Is there a gap in a qutrit chain with the moves 10 ↔ 20 and 21 ↔ 22?

Each site of an infinite chain has the states |0⟩, |1⟩, |2⟩, and H = Σhᵢ, where hᵢ acts on 2 consecutive sites as P₁ + P₂ + P₃, with orthogonal projectors on
P₁: |10⟩ − |20⟩
P₂: |21⟩ − |22⟩
P₃: |02⟩
Bound Δ, the infimum of the positive spectrum over all finite defects and domain walls between zero-energy states.

All bounds are rounded outwards (lower ones down, upper ones up). The percentage width comes from the printed bounds, as does the percentage after “at least”, which is rounded down.

The moves conserve the count N(1) + N(2). Up to period 3, the repeating patterns on which no term acts are 0 and 1.

Upper bounds. H maps a finite defect in such patterns only to other shapes and positions of it, and any positive level among these is at least Δ. A search of hundreds of defects for low levels gave these examples:
- …111 000… and …111 2 000… form a closed class, which stays in place. On it 2H = [[1,−1], [−1,1]]. Here there is 1 zero mode, and the next level is 1.
- …000 1 000… and …000 2 000… form a closed class, which stays in place. On it 2H = [[1,−1], [−1,3]]. Here the lowest level is (2 − √2)/2 ≤ 0.2929.
- …111 211111 000… belongs to a closed class of 32 shapes, which stays in place. Here there is 1 zero mode, and the next level is at most 0.1003.
- …111 2 111… reaches more than 1000 shapes. Keeping 3, 10, 40, 200, 1000 of them, always adding the narrowest neighbour (widths up to 3, 5, 7, 9, 11), and minimizing ⟨H²⟩/⟨H⟩, which ignores zero modes, gives Δ ≤ 0.260, 0.125, 0.0785, 0.0580, 0.0494.

On 3 sites, h₁+h₂ splits the strings on which it acts into connected classes:
002: 1
010 020: [[1,−1], [−1,3]]/2, characteristic polynomial 2x² − 4x + 1, eigenvalues (2 − √2)/2, (2 + √2)/2
021 022 (and 1 more with this spectrum): [[3,−1], [−1,3]]/2, eigenvalues 1, 2
100 200 (and 3 more with this spectrum): [[1,−1], [−1,1]]/2, eigenvalues 0, 1
210 220: [[1,−1], [−1,1]], eigenvalues 0, 2
211 212 221 222: [[1,0,−1,0], [0,1,0,−1], [−1,0,2,−1], [0,−1,−1,2]]/2, characteristic polynomial x(x − 1)(2x² − 4x + 1), eigenvalues 0, (2 − √2)/2, 1, (2 + √2)/2

Lower bounds. Let εₘ be the least nonzero level of m consecutive terms with open ends. Terms more than 1 apart commute, so their products are ≥ 0, and ‖h‖ ≤ 1. Squaring the block and adding its translates, as Knabe did, then gives Δ ≥ (mεₘ − 1)/(m − 1), which no length below makes positive. More flexibly, a semidefinite program makes Σᵢⱼhᵢhⱼ/(m − |i − j|) − γΣhᵢ/m + Y⊗1 − 1⊗Y ≥ 0 on the block, where Y acts on the excited states of m − 1 terms, within each class of strings that they connect. Over all translates Y cancels and only distant products are missing, so H² ≥ γH and Δ ≥ γ.
m | largest matrix | εₘ ≥ | in the class of | unknowns in Y | γ | seconds
2 | 4 | 0.2928 | 010 | 3 | fails (≈ −0.41) | 0.02
3 | 8 | 0.1453 | 2111 | 21 | fails (≈ −0.035) | 0.05
4 | 16 | 0.1002 | 21111 | 111 | 0.00418 | 0.4
5 | 32 | 0.0781 | 211111 | 529 | 0.0202 | 1
6 | 64 | 0.0659 | 2111111 | 2425 | 0.0268 | 8
7 | 128 | 0.0582 | 21111111 | – | not run | 0.8
8 | 256 | 0.0530 | 211111111 | – | not run | 2

What mattered at m = 5. Each version of that inequality is limited by a worst block state (uncertified), whose products at distance 0, 1, … add up to about the best γ, in units of its energy. With Y = 0 it has 10, 26, 28, 26, 10% of its energy on successive terms, whereas Y forces equal shares.
version | % of its energy in the leading parts of h | products by distance | γ
Y = 0 | P₂: 100 | 1.000, −1.231, 0.109, 0.007, 0.001 | none
no products beyond distance 1 | P₂: 100 | 1.000, −1.176 | none
full | P₂: 100 | 1.0000, −1.0866, 0.0945, 0.0101, 0.0022 | 0.0202

So 0.0268 ≤ Δ ≤ 0.0494, a width of 46% of the upper bound. The level ε₈ exceeds Δ by at least 7.2%.